Exactly solvable pieces for the SU(3) Heisenberg model on a modulated checkerboard lattice, J = (1/4, 1/3, 1, 1)

SU(3) spins, each with three colours, sit on an infinite checkerboard lattice with a periodic pattern of couplings. Its 2D cell has four sites (A1, A2, B1, B2), and B1(1,0) is B1 shifted by (1,0) cells. Each cell's twelve bonds form four symmetry classes:
class 1, J₁ = 1/4: A1–B1, A1–B1(1,0), A2–B2, A2–B2(1,0) (making chains)
class 2, J₂ = 1/3: A1–A2, A1–A2(0,1) (making chains)
class 3, J₃ = 1: A1–B2, A1–B2(1,1), A2–B1, A2–B1(1,−1) (making chains)
class 4, J₄ = 1: B1–B2, B1–B2(0,1) (making chains)
H = Σ J Pᵢⱼ counts each bond once, and Pᵢⱼ swaps two sites' colours. Bound the ground-state energy per site, e.

Decimal bounds are rounded outwards (lower ones down, upper ones up). Gaps and percentages come from the printed numbers.

Let pₖ be the mean of ⟨P⟩ over class k. The classes have 1, 1/2, 1 and 1/2 bonds per site, so e = (1/4)p₁ + (1/6)p₂ + p₃ + (1/2)p₄. An operator inequality on a small piece, averaged over its symmetry copies, constrains p₁, p₂, p₃ and p₄ in any state. Minimizing e under such constraints gives a lower bound. A piece's sites are numbered as listed. The sum C of all swaps within a set equals Σ (column − row) over the boxes of its Young diagram, which has at most three rows, and subsets' diagrams combine by the Littlewood–Richardson rule. Diagrams are given by row lengths, in the order of the C terms.

Single bonds allow −1 ≤ p₁, p₂, p₃, p₄ ≤ 1, so e ≥ −23/12, with the optimum p = (−1, −1, −1, −1).

Stars.
(a) On the three-arm star {B1, A2, B2, A2(−1,1)}, P₁₂+P₁₃+P₁₄ = C(1…4) − C(2…4) has minimum −2, at [2,1,1] [2,1] (C = −2, 0), and next −1, at [3,1] [3] (C = 2, 3). Its bonds 1–2, 1–4 (class 3) and 1–3 (class 4) give 2p₃ + p₄ ≥ −2, which the last optimum's −3 violates.
(b) On the four-arm star {A1, A2, B2, A2(0,1), B2(1,1)}, P₁₂+P₁₃+P₁₄+P₁₅ = C(1…5) − C(2…5) has minimum −2, at [2,2,1] [2,2] (C = −2, 0) and [3,1,1] [3,1] (C = 0, 2), and next −1, at [4,1] [4] (C = 5, 6). Its bonds 1–2, 1–4 (class 2) and 1–3, 1–5 (class 3) give 2p₂ + 2p₃ ≥ −2, which the last optimum's −4 violates.
(c) The four-arm star {A1, B1, B2, B1(1,0), B2(1,1)} has the levels of (b). Its bonds 1–2, 1–4 (class 1) and 1–3, 1–5 (class 3) give 2p₁ + 2p₃ ≥ −2, which the last optimum's −4 violates.
(d) The four-arm star {B1, A2, B2, B2(0,1), A2(−1,1)} has the levels of (b). Its bonds 1–2, 1–5 (class 3) and 1–3, 1–4 (class 4) give 2p₃ + 2p₄ ≥ −2, which the last optimum's −4 violates.
By (a), (b), (c) and (d), e = (1/12)(2p₃ + p₄) + (1/12)(2p₂ + 2p₃) + (1/8)(2p₁ + 2p₃) + (5/24)(2p₃ + 2p₄) ≥ −1/6 − 1/6 − 1/4 − 5/12 = −1, now at p = (0, 0, −1, 0).

Simplices gain nothing, as p = (0, 0, −1, 0) still satisfies all 3 inequalities kept for these pieces, which aren't listed here.

Complete multipartite pieces gain nothing, as p = (0, 0, −1, 0) still satisfies all 3 inequalities kept for these pieces, which aren't listed here.

Pieces with weighted inner bonds.
(e) On the 5-site piece {A1, B2(1,1), A2, B1, B2}, 3(P₁₂+P₁₃+P₁₄+P₁₅) + 2(P₃₄+P₃₅+P₄₅) = 3C(1…5) − 3C(2…5) + 2C(3…5) has minimum −6, at [2,2,1] [2,1,1] [1³] (C = −2, −2, −3), [2,2,1] [2,2] [2,1] (C = −2, 0, 0) and [3,1,1] [3,1] [2,1] (C = 0, 2, 0), and next 0. Its bonds 1–4, 3–5 (class 1), 1–3 (class 2), 1–2, 1–5, 3–4 (class 3) and 4–5 (class 4), counted with their weights, give 5p₁ + 3p₂ + 8p₃ + 2p₄ ≥ −6, which the last optimum's −8 violates.
By (a), (b), (d) and (e), e = (11/60)(2p₃ + p₄) + (1/120)(2p₂ + 2p₃) + (13/120)(2p₃ + 2p₄) + (1/20)(5p₁ + 3p₂ + 8p₃ + 2p₄) ≥ −11/30 − 1/60 − 13/60 − 3/10 = −9/10, now at p = (2/5, 0, −1, 0).

Trial states give upper bounds.
A group of n sites, antisymmetrized in n colours, has P = −1 inside. Between groups of n and m sites with s colours in common, ⟨P⟩ = s/(nm).
Colour {A1, B2} with 1,2, {A2, B1(1,−1)} with 1,3, {B1, A2(−1,1)} with 2,3 and {A1(1,0), B2(1,0)} with 2,3, and repeat by (2,0) and (0,1). Then p₁ = (6 × 1/4 + 2 × 1/2)/8 = 5/16, p₂ = (2 × 1/4 + 2 × 1/2)/4 = 3/8, p₃ = (4 × (−1) + 4 × 1/4)/8 = −3/8 and p₄ = 1/4, so e ≤ −7/64 < −0.1093.
Colour {A1, B1, B2} with 1,2,3, {A2, A2(1,−1), B1(1,−1)} with 1,2,3 and {A1(0,1), B2(0,1)} with 1,2, and repeat by (1,0) and (0,2). Then p₁ = (−1 + 7 × 1/3)/8 = 1/6, p₂ = 1/3, p₃ = (4 × (−1) + 4 × 1/3)/8 = −1/3 and p₄ = (−1 + 3 × 1/3)/4 = 0, so e ≤ −17/72 < −0.2361.
Random colours have e = 23/36, and the second state gains 7/8 on that.

Each row keeps the pieces above it, except in the last column. Gaps run from the exact fractions above to the −17/72 of the second state, relative to that gain.
pieces added | inequalities kept for these pieces (the strongest for each left side) | e ≥ | gap | e ≥ from these and single bonds
single bonds | 8 | −1.9167 | 192% | −1.9167
stars | 27 | −1.0000 | 87% | −1.0000
simplices | 3 | −1.0000 | 87% | −1.4167
complete multipartite pieces | 3 | −1.0000 | 87% | −1.3334
pieces with weighted inner bonds | 75 | −0.9000 | 76% | −0.9834
The last column also rests on:
  2p₁ + p₂ + 2p₃ + p₄ ≥ −2, from equal weights on the tetrahedron {A1, A2, B1, B2}
  2p₁ + 2p₃ ≥ −2, from equal weights on the square {A1, A2, B1, B2} (opposite corners first)
  p₂ + 2p₃ + p₄ ≥ −2, from equal weights on the square {A1, B1, A2, B2} (opposite corners first)
  −p₁ + 2p₃ + 2p₄ ≥ −3, from weights 2 (1–2, 1–3) and −1 (2–3) on the triangle {B1, A2, B2}
  5p₁ + 2p₂ + 8p₃ + 3p₄ ≥ −6, from weights 3 (1–2, 1–3, 1–4, 1–5) and 2 (3–4, 3–5, 4–5) on the 5-site piece {B1, A2(−1,1), A1, A2, B2}
  for simplices, e = (1/24)p₂ + (3/4)p₃ + (3/8)p₄ + (1/8)(2p₁ + p₂ + 2p₃ + p₄) ≥ −1/24 − 3/4 − 3/8 − 1/4 = −17/12
  for complete multipartite pieces, e = (5/12)p₃ + (1/3)p₄ + (1/8)(2p₁ + 2p₃) + (1/6)(p₂ + 2p₃ + p₄) ≥ −5/12 − 1/3 − 1/4 − 1/3 = −4/3
  for pieces with weighted inner bonds, e = (1/10)p₃ + (5/36)(−p₁ + 2p₃ + 2p₄) + (1/90)(5p₁ + 3p₂ + 8p₃ + 2p₄) + (1/15)(5p₁ + 2p₂ + 8p₃ + 3p₄) ≥ −1/10 − 5/12 − 1/15 − 2/5 = −59/60
Of the inequalities kept in all rows together, 98 aren't printed above, as no bound in the table needs them.

So −0.9000 ≤ e ≤ −0.2361. The second state leaves slack 4/3 in (a), 2 in (b), 4/3 in (d) and 31/6 in (e). Multiplied by 11/60, 1/120, 13/120 and 1/20, that is 36.8%, 2.5%, 21.8% and 38.9% of the gap of 239/360. With e ≤ −17/72, single bonds and the lettered inequalities force p₃ ≤ 0.681.

Varying J₄ alone also uses:
  5p₁ + 2p₂ + 5p₃ + 6p₄ ≥ −6, from weights 3 (1–2, 1–3, 1–4, 1–5) and 2 (3–4, 3–5, 4–5) on the 5-site piece {B1, B2(0,1), A1, A2, B2}
  8p₁ + 2p₂ + 8p₃ + 6p₄ ≥ −6, from weights 3 (1–2, 1–3, 1–4, 1–5, 1–6, 1–7) and 1 (2–3, 2–4, 3–4, 5–6, 5–7, 6–7) on the 7-site piece {B1, A1, A2, B2, A1(−1,0), B2(0,1), A2(−1,1)}
The bound is then a broken line:
J₄ | optimal p | e ≥
0 to 1/5 | (0, 0, −1, 1) | −1 + (1/2)J₄
1/5 to 41/30 | (2/5, 0, −1, 0) | −9/10
41/30 to 5/3 | (1/4, −1/4, −3/4, −1/4) | −35/48 − (1/8)J₄
5/3 to 59/30 | (1/4, −3/4, −1/4, −3/4) | −5/16 − (3/8)J₄
59/30 to 2 | (2/5, −1, 0, −1) | −1/15 − (1/2)J₄